A lower bound worked in full for HMgCl, (4e, 4o)

The model geometry is linear, with these bond lengths in Å: Mg–Cl 2.21; Mg–H 1.69. H is the Coulomb Hamiltonian of 4 electrons in the 4 natural orbitals of a ¹A₁ CASSCF/def2-TZVP solution, with 13 inner orbitals (9 a₁, 2 b₁, 2 b₂) kept full.

Orbitals (C2v labels; outer means beyond the valence shells):
1 (b₁), 2 (b₂): Cl 3pπ
3 (b₁), 4 (b₂): outer π

With E_pq = Σ_σ a†_pσ a_qσ, and leaving out the constant energy of the nuclei and inner orbitals, H = Σ h_pq E_pq + ½ Σ (pq|rs)(E_pq E_rs − δ_qr E_ps). The integrals below, rounded to whole millihartrees (mEh), define this finite model, whose lower bounds say nothing about the continuum. Those not related to them by permutation symmetry are zero.
h₁₁ = −1798, h₂₂ = −1798, h₃₃ = −1033, h₄₄ = −1033, h₁₃ = 218, h₂₄ = −218
(11|11) = 498, (22|22) = 498, (33|33) = 434, (44|44) = 434, (11|22) = 444, (11|33) = 445, (11|44) = 407, (22|33) = 407, (22|44) = 445, (33|44) = 395
(12|12) = 27, (13|13) = 85, (14|14) = 11, (23|23) = 11, (24|24) = 85, (34|34) = 20
(11|13) = −81, (11|24) = 71, (12|14) = 5, (12|23) = −5, (12|34) = −19, (13|22) = −71, (13|24) = −63, (13|33) = −74, (13|44) = −65, (14|23) = −11, (14|34) = −5, (22|24) = 81, (23|34) = 5, (24|33) = 65, (24|44) = 74

Enclose its lowest singlet energy E by a trial state and a certificate short enough to check.

Energy bounds are rounded outwards (lower ones down, upper ones up), and floors on eigenvalues and the certificate's constant are rounded down. Gaps come from the printed energies.

The determinant Φ with occupations |2200⟩ has E₀ = 2h₁₁ + 2h₂₂ + (11|11) + (22|22) + 4(11|22) − 2(12|12) = −4474. These orthogonal functions have its spin:
E₃₁E₄₂Φ, with squared norm 4 and coupling to Φ 4(13|24) − 2(14|23) = −230
E₃₁²Φ/2, with coupling to Φ (13|13) = 85, lies −2h₁₁ + 2h₃₃ − (11|11) + (33|33) − 4(11|22) + 4(22|33) + 2(12|12) − 2(23|23) = 1350 above it
E₄₂²Φ/2, with coupling to Φ (24|24) = 85
On Φ and these, H − E₀ has the lower triangle [0; −230, 5962; 85, −214, 1350; 85, −214, 0, 1350]. The coefficients 1, 0.03, −0.06, −0.06 give E ≤ −4474 − 17.5734/1.0108 ≤ −4491.38. Full CI, which is numerically exact, gives E ≤ −4492.150, so the correlation energy E₀ − E is 18.150 mEh.

On 4 electrons, H is a sum over pairs of K = (h + h′)/3 + v, where h and h′ act on the pair's two electrons and v is their repulsion. A singlet has on average 3 singlet and 3 triplet pairs. Each costs at least K's lowest eigenvalue for its spin (the D condition). The normalized pair 11 has 2×(−1798)/3 + 498 = −700.7, and 12 has (−1798 − 1798)/3 + 444 ± 27. Here are K's blocks, as rounded lower triangles, each with a floor on its eigenvalues that was proved by exact elimination.
Singlet 11, 13, 22, 24, 33, 44: [−700.7; −11.8, −413.7; 27.0, −7.1, −700.7; 7.1, −30.0, 11.8, −413.7; 85.0, −1.9, 11.0, 7.1, −254.7; 11.0, −7.1, 85.0, 1.9, 20.0, −254.7] ≥ −739.6
Singlet 12, 14, 23, 34: [−727.7; 3.3, −525.7; −3.3, −82.0, −525.7; −74.0, 2.7, −2.7, −273.7] ≥ −739.6
Triplet 12, 14, 23, 34: [−781.7; −6.7, −547.7; −6.7, 44.0, −547.7; −52.0, 12.7, 12.7, −313.7] ≥ −787.7
Triplet 13, 24: [−583.7; −8.0, −583.7] ≥ −591.7
So E ≥ −3×739.6 − 3×787.7 = −4581.9, a gap of 494% of the correlation energy.

Holes give the Q condition. The full shell has the Fock elements F₁₁ = −1798 + 498 + 2×444 − 27 + 2×445 − 85 + 2×407 − 11 = 1169, F₂₂ = −1798 + 498 + 2×444 − 27 + 2×407 − 11 + 2×445 − 85 = 1169, F₃₃ = −1033 + 434 + 2×445 − 85 + 2×407 − 11 + 2×395 − 20 = 1779, F₄₄ = −1033 + 434 + 2×407 − 11 + 2×445 − 85 + 2×395 − 20 = 1779, F₁₃ = −199 and F₂₄ = 199, and the energy tr(h + F) = 234. Its 4 holes have −F for h and the same repulsion, and form 3 singlet and 3 triplet pairs.
Singlet 11, 13, 22, 24, 33, 44: [−281.3; −20.7, −452.7; 27.0, −7.1, −281.3; 7.1, −30.0, 20.7, −452.7; 85.0, −10.8, 11.0, 7.1, −752.0; 11.0, −7.1, 85.0, 10.8, 20.0, −752.0] ≥ −783.6
Singlet 12, 14, 23, 34: [−308.3; 9.7, −564.7; −9.7, −82.0, −564.7; −74.0, −3.7, 3.7, −771.0] ≥ −782.6
Triplet 12, 14, 23, 34: [−362.3; −0.3, −586.7; −0.3, 44.0, −586.7; −52.0, 6.3, 6.3, −811.0] ≥ −817.3
Triplet 13, 24: [−622.7; −8.0, −622.7] ≥ −630.7
So E ≥ 234 − 3×783.6 − 3×817.3 = −4568.7, a gap of 422%.

Subtracting squares first does better. Let γ_pq = ⟨E_pq⟩ and Γ_pq,rs = Σ_στ ⟨a†_pσ a†_qτ a_sτ a_rσ⟩ = Γ_qp,sr = Γ_rs,pq in a real state, so that ⟨H⟩ = Σ h_pq γ_pq + ½ Σ (pr|qs) Γ_pq,rs. ‖B‖² is ⟨B†B⟩ summed over any spin components, P†_pq = a†_p↑a†_q↓ + a†_q↑a†_p↓ (one term if p = q), and σ_pq = a†_p σ a_q with Pauli's matrices.
s₁ = ‖P†₂₂ + 0.67P†₁₁ + 0.08P†₄₄ + 0.06P†₃₃‖² = 1.4589 − 0.4489γ₁₁ − γ₂₂ − 0.0036γ₃₃ − 0.0064γ₄₄ + 0.22445Γ₁₁,₁₁ + 0.5Γ₂₂,₂₂ + 0.0018Γ₃₃,₃₃ + 0.0032Γ₄₄,₄₄ + 0.67Γ₁₁,₂₂ + 0.0402Γ₁₁,₃₃ + 0.0536Γ₁₁,₄₄ + 0.06Γ₂₂,₃₃ + 0.08Γ₂₂,₄₄ + 0.0048Γ₃₃,₄₄
s₂ = ‖E₂₄ − 0.99E₁₃ + 0.13E₄₂ − 0.13E₃₁‖² = 0.0169γ₁₁ + 0.0169γ₂₂ + 0.9801γ₃₃ + γ₄₄ + 0.997Γ₁₃,₃₁ + 1.0169Γ₂₄,₄₂ + 0.2574Γ₁₁,₃₃ − 0.5174Γ₁₂,₃₄ − 2.0138Γ₁₄,₃₂ + 0.26Γ₂₂,₄₄
s₃ = ‖σ₂₂ − 0.65σ₂₄‖² = 3γ₂₂ + 1.2675γ₄₄ − 3.9γ₂₄ − 3Γ₂₂,₂₂ − 0.845Γ₂₄,₂₄ − 0.4225Γ₂₄,₄₂ + 3.9Γ₂₂,₂₄
s₄ = ‖P†₁₁ − 0.78P†₁₃ + 0.38P†₂₄‖² = 2.5056 − 1.6084γ₁₁ − 0.1444γ₂₂ − 0.6084γ₃₃ − 0.1444γ₄₄ + 1.56γ₁₃ + 0.5Γ₁₁,₁₁ + 0.6084Γ₁₃,₁₃ + 0.6084Γ₁₃,₃₁ + 0.1444Γ₂₄,₂₄ + 0.1444Γ₂₄,₄₂ − 1.56Γ₁₁,₁₃ + 0.76Γ₁₁,₂₄ − 0.5928Γ₁₃,₂₄ − 0.5928Γ₁₃,₄₂
s₅ = ‖E₁₂ − 0.58E₃₄ + 0.3E₁₄ − 0.27E₂₃‖² = γ₂₂ + 0.0729γ₃₃ + 0.4264γ₄₄ + 0.6γ₂₄ + Γ₁₂,₂₁ + 0.09Γ₁₄,₄₁ + 0.0729Γ₂₃,₃₂ + 0.3364Γ₃₄,₄₃ + 0.6Γ₁₂,₄₁ − 0.54Γ₁₃,₂₂ − 0.162Γ₁₃,₄₂ − 1.16Γ₁₄,₂₃ − 0.348Γ₁₄,₄₃ + 0.3132Γ₂₄,₃₃
s₆ = ‖P†₁₁ − 0.67P†₂₂ + 0.06P†₃₃ − 0.03P†₄₄‖² = 1.4534 − γ₁₁ − 0.4489γ₂₂ − 0.0036γ₃₃ − 0.0009γ₄₄ + 0.5Γ₁₁,₁₁ + 0.22445Γ₂₂,₂₂ + 0.0018Γ₃₃,₃₃ + 0.00045Γ₄₄,₄₄ − 0.67Γ₁₁,₂₂ + 0.06Γ₁₁,₃₃ − 0.03Γ₁₁,₄₄ − 0.0402Γ₂₂,₃₃ + 0.0201Γ₂₂,₄₄ − 0.0018Γ₃₃,₄₄
s₇ = ‖E₂₁ − 0.58E₄₃ − 0.09E₂₃‖² = γ₁₁ + 0.3445γ₃₃ − 0.18γ₁₃ + Γ₁₂,₂₁ + 0.0081Γ₂₃,₃₂ + 0.3364Γ₃₄,₄₃ − 0.18Γ₁₂,₂₃ − 1.16Γ₁₄,₂₃ + 0.1044Γ₂₃,₃₄
s₈ = ‖E₂₃ − 0.88E₁₄ + 0.39E₁₂ − 0.24E₃₄‖² = 0.1521γ₂₂ + γ₃₃ + 0.832γ₄₄ − 0.6864γ₂₄ + 0.1521Γ₁₂,₂₁ + 0.7744Γ₁₄,₄₁ + Γ₂₃,₃₂ + 0.0576Γ₃₄,₄₃ − 0.6864Γ₁₂,₄₁ + 0.78Γ₁₃,₂₂ − 1.76Γ₁₃,₄₂ − 0.1872Γ₁₄,₂₃ + 0.4224Γ₁₄,₄₃ − 0.48Γ₂₄,₃₃
s₉ = ‖E₁₃ + 0.99E₂₄‖² = γ₃₃ + 0.9801γ₄₄ + Γ₁₃,₃₁ + 0.9801Γ₂₄,₄₂ + 1.98Γ₁₄,₃₂
s₁₀ = ‖E₁₄ + 0.9E₂₃ − 0.08E₁₂ − 0.04E₃₄‖² = 0.0064γ₂₂ + 0.81γ₃₃ + 1.0016γ₄₄ − 0.16γ₂₄ + 0.0064Γ₁₂,₂₁ + Γ₁₄,₄₁ + 0.81Γ₂₃,₃₂ + 0.0016Γ₃₄,₄₃ − 0.16Γ₁₂,₄₁ − 0.144Γ₁₃,₂₂ + 1.8Γ₁₃,₄₂ + 0.0064Γ₁₄,₂₃ − 0.08Γ₁₄,₄₃ − 0.072Γ₂₄,₃₃

In ⟨H⟩ − 136s₁ − 201s₂ − 5s₃ − 12.3s₄ − 70s₅ − 97s₆ − 56s₇ − 41s₈ − 73.8s₉ − 20s₁₀, these coefficients change:
constant: −1.4589×136 − 2.5056×12.3 − 1.4534×97 ≥ −370.21
γ₁₁: −1798 + 0.4489×136 − 0.0169×201 + 1.6084×12.3 + 97 − 56 ≈ −1679.56
γ₂₂: −1798 + 136 − 0.0169×201 − 3×5 + 0.1444×12.3 − 70 + 0.4489×97 − 0.1521×41 − 0.0064×20 ≈ −1711.44
γ₃₃: −1033 + 0.0036×136 − 0.9801×201 + 0.6084×12.3 − 0.0729×70 + 0.0036×97 − 0.3445×56 − 41 − 73.8 − 0.81×20 ≈ −1377.07
γ₄₄: −1033 + 0.0064×136 − 201 − 1.2675×5 + 0.1444×12.3 − 0.4264×70 + 0.0009×97 − 0.832×41 − 0.9801×73.8 − 1.0016×20 ≈ −1393.93
γ₁₃: 436 − 1.56×12.3 + 0.18×56 ≈ 426.89
γ₂₄: −436 + 3.9×5 − 0.6×70 + 0.6864×41 + 0.16×20 ≈ −427.16
Γ₁₁,₁₁: 249 − 0.22445×136 − 0.5×12.3 − 0.5×97 ≈ 163.82
Γ₁₂,₂₁: 27 − 70 − 56 − 0.1521×41 − 0.0064×20 ≈ −105.36
Γ₁₃,₁₃: 445 − 0.6084×12.3 ≈ 437.52
Γ₁₃,₃₁: 85 − 0.997×201 − 0.6084×12.3 − 73.8 ≈ −196.68
Γ₁₄,₄₁: 11 − 0.09×70 − 0.7744×41 − 20 ≈ −47.05
Γ₂₂,₂₂: 249 − 0.5×136 + 3×5 − 0.22445×97 ≈ 174.23
Γ₂₃,₃₂: 11 − 0.0729×70 − 0.0081×56 − 41 − 0.81×20 ≈ −51.76
Γ₂₄,₂₄: 445 + 0.845×5 − 0.1444×12.3 ≈ 447.45
Γ₂₄,₄₂: 85 − 1.0169×201 + 0.4225×5 − 0.1444×12.3 − 0.9801×73.8 ≈ −191.39
Γ₃₃,₃₃: 217 − 0.0018×136 − 0.0018×97 ≈ 216.58
Γ₃₄,₄₃: 20 − 0.3364×70 − 0.3364×56 − 0.0576×41 − 0.0016×20 = −24.78
Γ₄₄,₄₄: 217 − 0.0032×136 − 0.00045×97 ≈ 216.52
Γ₁₁,₁₃: −162 + 1.56×12.3 ≈ −142.81
Γ₁₁,₂₂: 27 − 0.67×136 + 0.67×97 = 0.87
Γ₁₁,₂₄: 10 − 0.76×12.3 ≈ 0.65
Γ₁₁,₃₃: 85 − 0.0402×136 − 0.2574×201 − 0.06×97 ≈ 21.98
Γ₁₁,₄₄: 11 − 0.0536×136 + 0.03×97 ≈ 6.62
Γ₁₂,₂₃: −10 + 0.18×56 = 0.08
Γ₁₂,₃₄: −126 + 0.5174×201 ≈ −22
Γ₁₂,₄₁: 10 − 0.6×70 + 0.6864×41 + 0.16×20 ≈ −0.66
Γ₁₃,₂₂: −10 + 0.54×70 − 0.78×41 + 0.144×20 = −1.3
Γ₁₃,₂₄: −38 + 0.5928×12.3 ≈ −30.71
Γ₁₃,₄₂: −22 + 0.5928×12.3 + 0.162×70 + 1.76×41 − 1.8×20 ≈ 32.79
Γ₁₄,₂₃: −38 + 1.16×70 + 1.16×56 + 0.1872×41 − 0.0064×20 ≈ 115.71
Γ₁₄,₃₂: −126 + 2.0138×201 − 1.98×73.8 ≈ 132.65
Γ₁₄,₄₃: −10 + 0.348×70 − 0.4224×41 + 0.08×20 ≈ −1.36
Γ₂₂,₂₄: 162 − 3.9×5 = 142.5
Γ₂₂,₃₃: 11 − 0.06×136 + 0.0402×97 ≈ 6.74
Γ₂₂,₄₄: 85 − 0.08×136 − 0.26×201 − 0.0201×97 ≈ 19.91
Γ₂₃,₃₄: 10 − 0.1044×56 ≈ 4.15
Γ₂₄,₃₃: 10 − 0.3132×70 + 0.48×41 + 0.072×20 ≈ 9.2
Γ₃₃,₄₄: 20 − 0.0048×136 + 0.0018×97 ≈ 19.52
Sharing each, unrounded, among its equal moments gives new integrals, and a new K.
Singlet 11, 13, 22, 24, 33, 44: [−792.06; −0.36, −778.04; 0.87, −0.92, −792.50; 0.46, 1.04, 0.08, −779.07; 21.98, −4.03, 6.74, 6.50, −484.89; 6.62, −7.07, 19.91, 3.97, 19.52, −496.24] ≥ −793.96
Singlet 12, 14, 23, 34: [−791.70; −0.52, −664.55; 0.19, 124.18, −674.26; −22.00, 5.47, −4.12, −553.45] ≥ −793.94
Triplet 12, 14, 23, 34: [−580.97; 0.14, −570.45; −0.11, −8.47, −570.75; 0.00, 6.83, 8.27, −503.89] ≥ −580.98
Triplet 13, 24: [−384.68; −31.75, −396.28] ≥ −422.76
So E ≥ −370.21 − 3×793.96 − 3×580.98 = −4495.03, a gap of 16%, and with the short trial state −4495.03 ≤ E ≤ −4491.38.

What each square buys, with the weights optimized afresh each time:
square | E ≥ with those up to it | E ≥ with all but it
s₁ | −4545.1 | −4551.9
s₂ | −4516.5 | −4533.3
s₃ | −4507.8 | −4496.9
s₄ | −4503.8 | −4498.4
s₅ | −4501.6 | −4503.0
s₆ | −4496.9 | −4501.6
s₇ | −4496.5 | −4496.9
s₈ | −4496.2 | −4496.4
s₉ | −4494.9 | −4496.1
s₁₀ | −4494.5 | −4494.9

A semidefinite program over all squares of aa, a†a† and a†a (DQG) certifies −4492.298 (a gap of 0.82%, in 0.02 s). Adding T1 and T2′, the sums of two squares of cubic operators whose three-electron terms cancel, gives −4492.172 (a gap of 0.12%, in 0.05 s).